Casimir inequalities for a spin-½ Heisenberg strip with four sites, one triangle and one hexagon per cell

Each cell n ∈ ℤ has spins aₙ, bₙ, cₙ and dₙ of length ½ (ħ = 1), and

H = Σₙ [aₙ·bₙ + aₙ·cₙ + bₙ·dₙ + cₙ·aₙ₊₁ + cₙ·bₙ₊₁ + dₙ·cₙ₊₁].

Bound the ground-state energy per cell, e, in exact rationals by adding angular momenta.

Bounds and percentage ranges are rounded outwards (lower ends down, upper ends up), but a fraction's decimal after ≈ is rounded to the nearest. The gap and percentages come from the printed bounds.

Averaged over n, let x = ⟨aₙ·bₙ⟩, y = ⟨aₙ·cₙ⟩, z = ⟨bₙ·dₙ⟩, u = ⟨cₙ·aₙ₊₁⟩, v = ⟨cₙ·bₙ₊₁⟩ and w = ⟨dₙ·cₙ₊₁⟩, so that e = x + y + z + u + v + w. A block here is two groups of spins, with one coupling inside each and one between them. The pairs in a group of total length A add up to [A(A + 1) − Σs(s + 1)]/2, and groups of lengths A ≥ B have a scalar product in [−B(A + 1), AB]. A block's lowest level is a linear inequality on the means, and a linear program combines these.

Single bonds give x ≥ −3/4, y ≥ −3/4, z ≥ −3/4, u ≥ −3/4, v ≥ −3/4 and w ≥ −3/4, so e ≥ −3/4 − 3/4 − 3/4 − 3/4 − 3/4 − 3/4 = −9/2 = −4.5.

Blocks of three spins:
- (c₁ + a₂ + b₂)² ≥ 3/4 (spin ½ or more) puts its three pairs' sum at or above (3/4 − 3×3/4)/2, so x + u + v ≥ −3/4 (the last optimum had −9/4).
- d₁·(b₁ + c₂) ≥ −½×(1 + 1), so z + w ≥ −1 (was −3/2).
Then e = (x + u + v) + y + (z + w) ≥ −3/4 − 3/4 − 1 = −5/2 = −2.5. An optimal point is x = −1/4, y = −3/4, z = −3/4, u = −1/4, v = −1/4, w = −1/4. Such blocks of four, five or six gain nothing in x, y, z, u, v and w alone.

Bring in the uncoupled p = ⟨aₙ·dₙ⟩ and q = ⟨cₙ·dₙ₊₁⟩, which must cancel in the end:
- With c₁ + a₂ + d₂ of length ½ or 3/2, 3 b₂·(c₁ + a₂ + d₂) + c₁·a₂ + c₁·d₂ + a₂·d₂ is at least −9/4 − 3/4 = −3 or −15/4 + 3/4 = −3, so 3x + 3z + u + 3v + p + q ≥ −3.
- c₂·(d₁ + a₂ + a₃) ≥ −½×(3/2 + 1), so y + u + w ≥ −5/4.
- c₂·(d₁ + a₂) ≥ −½×(1 + 1), so y + w ≥ −1.
- With c₁ + a₂ of length 0 or 1, −2 d₂·(c₁ + a₂) + c₁·a₂ is at least 0 − 3/4 = −3/4 or −1 + 1/4 = −3/4, so u − 2p − 2q ≥ −3/4.
Then e = (1/3)(3x + 3z + u + 3v + p + q) + (1/2)(y + u + w) + (1/2)(y + w) + (1/6)(u − 2p − 2q) ≥ −1 − 5/8 − 1/2 − 1/8 = −9/4 = −2.25. An optimal point is x = −1/2, y = −1/2, z = −1/2, u = −1/4, v = 0, w = −1/2, p = 1/4, q = 0.

All two-group blocks of up to six among seven consecutive spins (ordered a₁, b₁, c₁, d₁, a₂, …), with 24 unknowns, give e ≥ −11/5 = −2.2 from 11 inequalities, a separate certificate that is not printed. The uncoupled p and q were picked with hindsight, by trying subsets of the means in this program's certificate.

From above, take products of blocks in which two groups at full length are coupled to their least total spin. The projection theorem gives the moments, and a bond between blocks has their product. Periods of 1 and 2 cells were searched.
- Single spins, repeated every cell: point a₁, d₁ up and b₁, c₁ down. Then x = −1/4, y = −1/4, z = −1/4, u = −1/4, v = 1/4 and w = −1/4, so e ≤ −1.
- Pairs, repeated every cell: couple a₁ with b₁ to a singlet, so that ⟨a₁·b₁⟩ = −3/4; likewise d₁ with c₂. Then x = −3/4, y = 0, z = 0, u = 0, v = 0 and w = −3/4, so e ≤ −3/2 = −1.5.
- Up to five spins, repeated every two cells: couple a₁ + d₁ (spin 1) with b₁ to total spin ½, pointing up, so that, for example, ⟨a₁·b₁⟩ = −1/2, ⟨aᶻ₁⟩ = 1/3 and ⟨bᶻ₁⟩ = −1/6; likewise c₁ + c₂ with a₂, pointing down; couple b₂ with d₂ to a singlet, so that ⟨b₂·d₂⟩ = −3/4. Then x = (−1/2 + 0)/2 = −1/4, y = (−1/9 − 1/2)/2 = −11/36, z = (−1/2 − 3/4)/2 = −5/8, u = (−1/2 − 1/9)/2 = −11/36, v = (0 + 1/18)/2 = 1/36 and w = (−1/9 + 0)/2 = −1/18, so e ≤ −109/72 ≈ −1.5139.

Numerically, locally translation-invariant density matrices on 11 spins certify e ≥ −1.952 (0.8 s for the best cluster tried), and a matrix-product state of bond dimension 32 certifies e ≤ −1.931 (1 s). The gap between the rational bounds −11/5 (from all two-group blocks) and −109/72 is 0.686, about 36% of |e| ≈ 1.931. By the numerical bounds, the rational lower bound's own error is 36 to 40% of that gap.

The matrix-product state has x = −0.243, y = −0.500, z = −0.587, u = −0.217, v = −0.072, w = −0.313, p = 0.137 and q = 0.050 (uncertified). Its excess over −9/4 is the sum of each inequality's slack times its multiplier:

inequality | slack | multiplier | product
3x + 3z + u + 3v + p + q ≥ −3 | 0.264 | 1/3 | 0.088
y + u + w ≥ −5/4 | 0.220 | 1/2 | 0.110
y + w ≥ −1 | 0.187 | 1/2 | 0.094
u − 2p − 2q ≥ −3/4 | 0.159 | 1/6 | 0.027

These products, from the rounded means, add up to 0.319.

With coupling J on the w bonds, e = x + y + z + u + v + Jw. Leaving out the uncoupled pairs, the inequalities above give:

J | optimal x, y, z, u, v, w | e ≥
0 to 2 | −1/4, −3/4, −3/4, −1/4, −1/4, −1/4 | −9/4 − (1/4)J
2 to 4 | −1/4, −1/4, −1/4, −1/4, −1/4, −3/4 | −5/4 − (3/4)J